A sum of squares for the Ising model in a tilted field on the complete bipartite graph of 2 + 3 sites

Each site has a spin ½ with Pauli matrices X, Y, Z, and a string is a product of these. Enclose the lowest eigenvalue E₀ of
  (a) H = −Z₁Z₃ − Z₁Z₄ − Z₁Z₅ − Z₂Z₃ − Z₂Z₄ − Z₂Z₅ − 5X₁ − 5X₂ − 5X₃ − 5X₄ − 5X₅ − Z₁ − Z₂ − Z₃ − Z₄ − Z₅
  (b) H = −Z₁Z₃ − Z₁Z₄ − Z₁Z₅ − Z₂Z₃ − Z₂Z₄ − Z₂Z₅ − X₁ − X₂ − 2X₃ − 2X₄ − 2X₅ − Z₁ − Z₂ − Z₃ − Z₄ − Z₅

Bounds are rounded outwards (lower ones down, upper ones up). Unless stated otherwise, percentages come from the rounded numbers as printed.

(a) Giving each term its own lowest eigenvalue, E₀ ≥ −36. The aim is to write the energy as a constant plus squares A†A, whose means cannot be negative. H is unchanged by the site permutations (3 4 5), (1 2) and (3 4). Average the ground state over the group that these generate, and write ≃ between operators that then have equal means. Then H ≃ −6Z₁Z₃ − 10X₁ − 15X₃ − 2Z₁ − 3Z₃. In A†A, two strings with real coefficients leave a cross term only if they commute, and a relative factor i reverses that. Take
  A₁ = 8Z₁Z₅ − 2Z₅ − 7iY₁Z₅ − 2Z₄Z₅
    A₁†A₁ = 121 − 32Z₁ − 112X₁ − 32Z₁Z₄ + 8Z₄ ≃ 121 − 32Z₁ − 112X₁ − 32Z₁Z₃ + 8Z₃
  A₂ = 10Z₂Z₅ − 2Z₂ − 9iZ₂Y₅ − 2Z₁Z₂
    A₂†A₂ = 189 − 40Z₅ − 180X₅ − 40Z₁Z₅ + 8Z₁ ≃ 189 − 40Z₃ − 180X₃ − 40Z₁Z₃ + 8Z₁
Let W = A₁†A₁ + A₂†A₂, and compare it with the energy term by term:
operator | coefficient in W | in 12H
Z₁Z₃ | −32 − 40 = −72 | −72
X₁ | −112 | −120
X₃ | −180 | −180
Z₁ | −32 + 8 = −24 | −24
Z₃ | 8 − 40 = −32 | −36
1 | 121 + 189 = 310 | 0
So 12H ≃ W − 310 − 8X₁ − 4Z₃. As ⟨W⟩ ≥ 0 and no string's mean exceeds 1 in size, E₀ ≥ (−310 − 8 − 4)/12 = −161/6 ≥ −26.8334.

For an upper bound, take these blocks side by side (unnormalized, with Z = 1 on ↑):
  6|↑↑⟩ + 4|↑↓⟩ + 4|↓↑⟩ + 3|↓↓⟩ on sites 1 and 3, with ⟨X₁⟩ = ⟨X₃⟩ = 72/77, ⟨Z₁⟩ = ⟨Z₃⟩ = 27/77, ⟨Z₁Z₃⟩ = 13/77
  6|↑↑⟩ + 4|↑↓⟩ + 4|↓↑⟩ + 3|↓↓⟩ on sites 2 and 5, with ⟨X₂⟩ = ⟨X₅⟩ = 72/77, ⟨Z₂⟩ = ⟨Z₅⟩ = 27/77, ⟨Z₂Z₅⟩ = 13/77
  3|↑⟩ + 2|↓⟩ on site 4, with ⟨X₄⟩ = 12/13, ⟨Z₄⟩ = 5/13
A term's mean is the product of its parts' means in the blocks. This gives ⟨H⟩ = −13/77 − (27/77)·(5/13) − (27/77)·(27/77) − (27/77)·(27/77) − (27/77)·(5/13) − 13/77 − 5·(72/77) − 5·(72/77) − 5·(72/77) − 5·(12/13) − 5·(72/77) − 27/77 − 27/77 − 27/77 − 5/13 − 27/77 ≤ −25.9571.

Hence −26.8334 ≤ E₀ ≤ −25.9571, a gap of 3.4% of the trial energy's depth below the spectrum's mean (at 0). Numerically (uncertified) E₀ ≈ −26.1444, so the lower bound has 79% of the slack. Of the unrounded lower bound's slack in the ground state, in shares rounded to add up, the squares in turn hold 33%, 27%, and the leftover terms 40%.

(b) Term by term, E₀ ≥ −19. Average as before. Then H ≃ −6Z₁Z₃ − 2X₁ − 6X₃ − 2Z₁ − 3Z₃. Take
  A₁ = 2 − 5X₂ − 5iY₂ − iZ₂Y₅
    A₁†A₁ = 55 − 20X₂ − 50Z₂ + 10Y₂Y₅ ≃ 55 − 20X₁ − 50Z₁ + 10Y₁Y₃
  A₂ = 9 − 5Z₂Z₄ − 5X₄ − 2Z₄ + iY₂Z₄
    A₂†A₂ = 136 − 90Z₂Z₄ − 90X₄ − 36Z₄ + 20Z₂ − 10X₂ − 10Y₂Y₄ ≃ 136 − 90Z₁Z₃ − 90X₃ − 36Z₃ + 20Z₁ − 10X₁ − 10Y₁Y₃
Let W = A₁†A₁ + A₂†A₂:
operator | in W | in 15H
Z₁Z₃ | −90 | −90
X₁ | −20 − 10 = −30 | −30
X₃ | −90 | −90
Z₁ | −50 + 20 = −30 | −30
Z₃ | −36 | −45
Y₁Y₃ | 10 − 10 = 0 | 0
1 | 55 + 136 = 191 | 0
So 15H ≃ W − 191 − 9Z₃. Thus E₀ ≥ (−191 − 9)/15 = −40/3 ≥ −13.3334.

For an upper bound, take these blocks side by side:
  6|↑⟩ + |↓⟩ on site 1, with ⟨X₁⟩ = 12/37, ⟨Z₁⟩ = 35/37
  6|↑⟩ + |↓⟩ on site 2, with ⟨X₂⟩ = 12/37, ⟨Z₂⟩ = 35/37
  3|↑⟩ + |↓⟩ on site 3, with ⟨X₃⟩ = 3/5, ⟨Z₃⟩ = 4/5
  3|↑⟩ + |↓⟩ on site 4, with ⟨X₄⟩ = 3/5, ⟨Z₄⟩ = 4/5
  3|↑⟩ + |↓⟩ on site 5, with ⟨X₅⟩ = 3/5, ⟨Z₅⟩ = 4/5
This gives ⟨H⟩ = −(35/37)·(4/5) − (35/37)·(4/5) − (35/37)·(4/5) − (35/37)·(4/5) − (35/37)·(4/5) − (35/37)·(4/5) − 12/37 − 12/37 − 2·(3/5) − 2·(3/5) − 2·(3/5) − 35/37 − 35/37 − 4/5 − 4/5 − 4/5 = −484/37 ≤ −13.0810.

Hence −13.3334 ≤ E₀ ≤ −13.0810, a gap of 1.9% of the trial energy's depth below the spectrum's mean (at 0). Numerically E₀ ≈ −13.1123, so the lower bound has 88% of the slack. The squares hold 34%, 18%, and the leftover terms 48%.